Building the Kantorovich potential of three electrons on 9 sites of a triangular lattice

A finite lattice model has three electrons, at most one per site. Along two unit vectors at 60°, the sites are A (1,0), B (2,0), C (3,0), D (4,0), E (1,1), F (2,1), G (0,2), H (1,2), J (2,2):

  A B C D
   E F
  G H J

The Coulomb pair energy 60/r is rounded to w = 60, 35, 30, 23, 20, 17 at squared distances r² = 1, 3, 4, 7, 9, 12. The mean occupations are ρ = A 0.15, B 0.45, C 0.5, D 0.15, E 0.15, F 0.45, G 0.5, H 0.15, J 0.5. A plan is a mixture of configurations (lists of occupied sites) with these means, and V is the least mean repulsion of any plan. No quantum state with these occupations has less.

The pair energies are
   B  C  D  E  F  G  H  J
A 60 30 20 60 35 35 30 23
B    60 30 60 60 30 35 30
C       60 35 60 23 30 35
D          23 35 17 23 30
E             60 60 60 35
F                35 60 60
G                   60 30
H                      60

Given any potential u on the sites, call a configuration's repulsion minus its sum of u its net energy. If c is the lowest of the 84 net energies, averaging gives V ≥ c + Σ u_i ρ_i. Start from u = 0. The lowest configuration is ADG, so V ≥ c = 20 + 35 + 17 = 72.

If every lowest configuration has at most k electrons in a set S, but ρ(S) > k, raising u on S by δ gains δ(ρ(S) − k), until a fuller configuration ties. Each step scans many sets for an S with a large gain. It lists the configurations that are lowest, then one that ties with them soonest and its present net energy. A site written twice counts double, and is raised by 2δ.
1. S = CEF has ρ = 1.1 but gets none from ADG. DFG has 1 there, at 87, so δ = 15. Now u = (0, 0, 15, 0, 15, 15, 0, 0, 0), c = 72, V ≥ 88.5.
2. S = BFHJ has ρ = 1.55 but gets at most 1 from ADG, DFG. BDH has 2 there, at 88, so δ = 16. Now u = (0, 16, 15, 0, 15, 31, 0, 16, 16), c = 56, V ≥ 97.3.
3. S = BCF has ρ = 1.4 but gets 1 from BDH, DFG. CFG has 2 there, at 118 − 15 − 31 = 72, so δ = 16. Now u = (0, 32, 31, 0, 15, 47, 0, 16, 16), c = 40, V ≥ 103.7.
4. S = FHJ has ρ = 1.1 but gets 1 from BDH, CFG, DFG. AFJ has 2 there, at 118 − 47 − 16 = 55, so δ = 15. Now u = (0, 32, 31, 0, 15, 62, 0, 31, 31), c = 25, V ≥ 105.2.
5. S = ABEG has ρ = 1.25 but gets at most 1 from AFJ, BDH, BFJ, CFG, DFG, DFH. BGJ has 2 there, at 90 − 32 − 31 = 27, so δ = 2. Now u = (2, 34, 31, 0, 17, 62, 2, 31, 31), c = 23, V ≥ 105.7.
6. S = E has ρ = 0.15 but gets none from AFJ, BDH, BFJ, BGJ, CFG, DFG. CEJ has 1 there, at 105 − 31 − 17 − 31 = 26, so δ = 3. Now u = (2, 34, 31, 0, 20, 62, 2, 31, 31), c = 23, V ≥ 106.15.
7. S = ABC has ρ = 1.1 but gets at most 1 from AFJ, BDH, BFJ, BGJ, CEJ, CFG, DFG. ACJ has 2 there, at 88 − 2 − 31 − 31 = 24, so δ = 1. Now u = (3, 35, 32, 0, 20, 62, 2, 31, 31), c = 22, V ≥ 106.25.
8. S = AABBCDEEFG has ρ = 3.1 but gets 3 from ACJ, AFJ, BDH, BFJ, BGJ, CEJ, CFG. ADF has 4 there, at 90 − 3 − 62 = 25, so δ = 3. Now u = (9, 41, 35, 3, 26, 65, 5, 31, 31), c = 13, V ≥ 106.55.
9. S = AABBCEEFGH has ρ = 3.1 but gets 3 from ACJ, ADF, AFJ, BDH, BFJ, BGJ, CEJ, CFG. BFG has 4 there, at 125 − 41 − 65 − 5 = 14, so δ = 1. Now u = (11, 43, 36, 3, 28, 66, 6, 32, 31), c = 10, V ≥ 106.65.

The lowest configurations can now be mixed into ρ, and such a plan attains the bound:
probability | configuration | repulsion | sum of u
0.25 | CFG | 60 + 23 + 35 = 118 | 108
0.15 | BDH | 30 + 35 + 23 = 88 | 78
0.15 | BGJ | 30 + 30 + 30 = 90 | 80
0.15 | CEJ | 35 + 35 + 35 = 105 | 95
0.1 | ACJ | 30 + 23 + 35 = 88 | 78
0.1 | BFG | 60 + 30 + 35 = 125 | 115
0.05 | AFJ | 35 + 23 + 60 = 118 | 108
0.05 | BFJ | 60 + 30 + 60 = 150 | 140
Hence V = 0.25·118 + 0.15·88 + 0.15·90 + 0.15·105 + 0.1·88 + 0.1·125 + 0.05·118 + 0.05·150 = 106.65, which is 55.17 below the mean field, Σ_{i<j} w_ij ρ_i ρ_j ≈ 161.82. Relative to that 55.17, the gap was 63% initially, 17% after step 2, 1.7% after step 5, 0.73% after step 7 and 0.18% after step 8.

An error in the potential leaves the bound valid, at this price:
change | a lowest configuration | change in c | change in Σ u_i ρ_i | loss
u_C + 5 | ACJ | −5 | 2.5 | 2.5
u_C − 5 | ADF | 0 | −2.5 | 2.5
u_J + 5 | ACJ | −5 | 2.5 | 2.5
u_J − 5 | ADF | 0 | −2.5 | 2.5
u_F + 5 | ADF | −5 | 2.25 | 2.75
u_F − 5 | ACJ | 0 | −2.25 | 2.25
u_D + 5 | ADF | −5 | 0.75 | 4.25
u_D − 5 | ACJ | 0 | −0.75 | 0.75